The Neumann gap of a polyomino of 22 squares

· · · · · A · ·
· · · · · B · ·
· · C D E F G H
· I J K L M N O
P Q · · R · · ·
S · · · T U · ·
· · · · · V · ·

With ∂ψ/∂n = 0 on the boundary of these 22 unit squares, the continuum −∇² has λ₁ = 0. Bound λ₂. Where is its eigenfunction steepest?

Bounds are rounded outwards (lower ones down, upper ones up). Widths come from the printed bounds.

Let m be the mean of ψ on a square. Over adjacent pairs, Σ(m − m′)² ≤ ∫|∇ψ|², and the variance within the squares is at most ∫|∇ψ|²/π². Adding the variances between and within them gives 1/λ₂ ≤ 1/a + 1/π², where a is the gap of the squares' graph Laplacian.

Dropping CJ, DK, FM, GN and HO leaves a tree. Join every pair of squares by its path. By Cauchy–Schwarz, 22/a is at most the largest total length of the paths through one link.

link | smaller side | sizes | each side's summed distances to it | total length
EL | ABCDEFGH | 8, 14 | 14, 37 | 8×14 + 14×14 + 8×37 = 604
KL | IJKPQS | 6, 16 | 15, 38 | 6×16 + 16×15 + 6×38 = 564
JK | IJPQS | 5, 17 | 10, 54 | 5×17 + 17×10 + 5×54 = 525
IJ | IPQS | 4, 18 | 6, 71 | 4×18 + 18×6 + 4×71 = 464
EF | ABFGH | 5, 17 | 6, 54 | 5×17 + 17×6 + 5×54 = 457
IQ | PQS | 3, 19 | 3, 89 | 3×19 + 19×3 + 3×89 = 381
LR | RTUV | 4, 18 | 6, 49 | 4×18 + 18×6 + 4×49 = 376
RT | TUV | 3, 19 | 3, 67 | 3×19 + 19×3 + 3×67 = 315
PQ | PS | 2, 20 | 1, 108 | 2×20 + 20×1 + 2×108 = 276
LM | MNO | 3, 19 | 3, 53 | 3×19 + 19×3 + 3×53 = 273
TU | UV | 2, 20 | 1, 86 | 2×20 + 20×1 + 2×86 = 232
BF | AB | 2, 20 | 1, 74 | 2×20 + 20×1 + 2×74 = 208
FG | GH | 2, 20 | 1, 74 | 2×20 + 20×1 + 2×74 = 208
MN | NO | 2, 20 | 1, 72 | 2×20 + 20×1 + 2×72 = 204
DE | CD | 2, 20 | 1, 62 | 2×20 + 20×1 + 2×62 = 184
PS | S | 1, 21 | 0, 128 | 21 + 128 = 149
UV | V | 1, 21 | 0, 106 | 21 + 106 = 127
AB | A | 1, 21 | 0, 94 | 21 + 94 = 115
GH | H | 1, 21 | 0, 94 | 21 + 94 = 115
NO | O | 1, 21 | 0, 92 | 21 + 92 = 113
CD | C | 1, 21 | 0, 82 | 21 + 82 = 103

So a ≥ 11/302 and λ₂ ≥ 0.0362. The full Laplacian has the diagonal (1, 2, 2, 3, 3, 4, 3, 2, 2, 3, 3, 4, 3, 3, 2, 2, 2, 2, 1, 2, 2, 1). With 0.0856 taken off it, the pivots are 0.914, 0.821, 1.91, 2.39, 2.50, 2.30, 2.48, 1.51, 1.91, 1.73, 1.49, 2.32, 1.62, 1.34, −0.226, 1.91, 0.867, 2.54, 0.044, 1.22, 1.09, 0.00028. Only O's is negative, so a > 0.0856 and λ₂ ≥ 0.0848. From above, try a bilinear ψ with these corner values:

  ·   ·   ·   ·   ·  −9  −9   ·   ·
  ·   ·   ·   ·   ·  −8  −8   ·   ·
  ·   ·   7   5   0  −6  −8  −9 −10
  ·  16  11   6   0  −5  −8  −9 −10
 22  19  15   6  −2  −5  −8  −9 −10
 23  22  20   ·  −7  −7  −9   ·   ·
 24  24   ·   ·  −8  −9  −9   ·   ·
  ·   ·   ·   ·   ·  −9  −9   ·   ·

Summed from A to V, ∫|∇ψ|² = (6 + 16 + 120 + 184 + 184 + 40 + 6 + 6 + 196 + 334 + 304 + 106 + 54 + 6 + 6 + 52 + 154 + 96 + 16 + 16 + 16 + 0)/6 = 959/3, ∫ψ² = (2604 + 2032 + 1950 + 364 + 364 + 1660 + 2604 + 3252 + 8470 + 3412 + 376 + 376 + 1548 + 2604 + 3252 + 16666 + 13072 + 1038 + 19468 + 2170 + 2608 + 2916)/36 = 46403/18 and ∫ψ = −1/2. Without its mean, ψ gives λ₂ ≤ 0.125. On triangles of diameter h, Crouzeix–Raviart elements with Liu's correction, and conforming linear ones, give these lower and upper bounds:

h | edges | lower | upper | width/upper | time
1 | 150 | 0.097 | 0.124 | 22% | 10 ms
1/2 | 564 | 0.104 | 0.115 | 9.6% | 30 ms
1/4 | 2184 | 0.1072 | 0.1114 | 3.8% | 50 ms
1/8 | 8592 | 0.1084 | 0.1101 | 1.5% | 0.4 s (also bounding λ₃ to λ₆)

As the last mesh also gives λ₃ ≥ 0.158, the level is simple. An accurate trial state spends these percentages of its kinetic energy in each square, uncertified:

 ·  ·  ·  ·  · <1  ·  ·
 ·  ·  ·  ·  ·  1  ·  ·
 ·  ·  5  8  7  2  1 <1
 · 13 19 13  7  2  1 <1
 4  9  ·  ·  5  ·  ·  ·
 1  ·  ·  ·  1  1  ·  ·
 ·  ·  ·  ·  · <1  ·  ·

I, J and K take 45% of it, on 14% of the area.